The Jordan–Wigner solution of the XY model on an open chain of four sites

Each site has a spin ½ with Pauli matrices X, Y, Z, and a string is a product of these. Enclose the lowest eigenvalue E₀ of
  (a) H = −3X₁X₂ − X₂X₃ − X₃X₄ − Y₁Y₂ − 3Y₂Y₃ − Y₃Y₄
  (b) H = 2X₁X₂ + 2X₂X₃ + 2X₃X₄ − 2Y₁Y₂ + Y₂Y₃ − 2Y₃Y₄
  (c) H = −3X₁X₂ − X₂X₃ − 3X₃X₄ − 3Y₁Y₂ + 2Y₂Y₃ − 3Y₃Y₄

Bounds, including intermediate ones, are rounded outwards (lower ones down, upper ones up). Percentages come from the rounded numbers as printed.

(a) Let aⱼ = Z₁⋯Zⱼ₋₁Xⱼ and bⱼ = Z₁⋯Zⱼ₋₁Yⱼ, which all anticommute and square to 1. Then X₁X₂ = ia₂b₁, X₂X₃ = ia₃b₂, X₃X₄ = ia₄b₃, Y₁Y₂ = ia₁b₂, Y₂Y₃ = ia₂b₃, Y₃Y₄ = ia₃b₄. So H = Σ Mⱼₖ iaⱼbₖ. Rotating the a's and the b's separately makes M diagonal, so the levels are Σ ±ε over its singular values ε.

Here M = [[0, −1, 0, 0], [−3, 0, −3, 0], [0, −1, 0, −1], [0, 0, −1, 0]] and MMᵀ = [[1, 0, 1, 0], [0, 18, 0, 3], [1, 0, 2, 0], [0, 3, 0, 1]], with characteristic polynomial x⁴ − 22x³ + 67x² − 46x + 9 = (x² − 3x + 1)(x² − 19x + 9). Its roots x = ε² give
  ε² = 3/2 − √5/2, so 0.618 < ε < 0.619
  ε² = 3/2 + √5/2, so 1.618 < ε < 1.619
  ε² = 19/2 − 5√13/2, so 0.697 < ε < 0.698
  ε² = 19/2 + 5√13/2, so 4.302 < ε < 4.303
The lowest level is at least −0.619 − 0.698 − 1.619 − 4.303 = −7.239 and at most −7.235.

So −7.239 ≤ E₀ ≤ −7.235, and the gap 2ε to the next level is at least 1.236. The term-by-term bound, −10, is 38% deeper than this lower bound.

(b) Here M = [[0, −2, 0, 0], [2, 0, 1, 0], [0, 2, 0, −2], [0, 0, 2, 0]] and MMᵀ = [[4, 0, −4, 0], [0, 5, 0, 2], [−4, 0, 8, 0], [0, 2, 0, 4]], with characteristic polynomial x⁴ − 21x³ + 140x² − 336x + 256 = (x² − 12x + 16)(x² − 9x + 16). Its roots x = ε² give
  ε² = 6 − 2√5, so 1.236 < ε < 1.237
  ε² = 6 + 2√5, so 3.236 < ε < 3.237
  ε² = 9/2 − √17/2, so 1.561 < ε < 1.562
  ε² = 9/2 + √17/2, so 2.561 < ε < 2.562
The lowest level is at least −1.237 − 1.562 − 2.562 − 3.237 = −8.598 and at most −8.594.

So −8.598 ≤ E₀ ≤ −8.594, and the gap 2ε to the next level is at least 2.472. The term-by-term bound, −11, is 28% deeper than this lower bound.

(c) Here M = [[0, −3, 0, 0], [−3, 0, 2, 0], [0, −1, 0, −3], [0, 0, −3, 0]] and MMᵀ = [[9, 0, 3, 0], [0, 13, 0, −6], [3, 0, 10, 0], [0, −6, 0, 9]], with characteristic polynomial x⁴ − 41x³ + 580x² − 3321x + 6561 = (x² − 22x + 81)(x² − 19x + 81). Its roots x = ε² give
  ε² = 11 − 2√10, so 2.162 < ε < 2.163
  ε² = 11 + 2√10, so 4.162 < ε < 4.163
  ε² = 19/2 − √37/2, so 2.541 < ε < 2.542
  ε² = 19/2 + √37/2, so 3.541 < ε < 3.542
The lowest level is at least −2.163 − 2.542 − 3.542 − 4.163 = −12.41 and at most −12.406.

So −12.410 ≤ E₀ ≤ −12.406, and the gap 2ε to the next level is at least 4.324. The term-by-term bound, −15, is 21% deeper than this lower bound.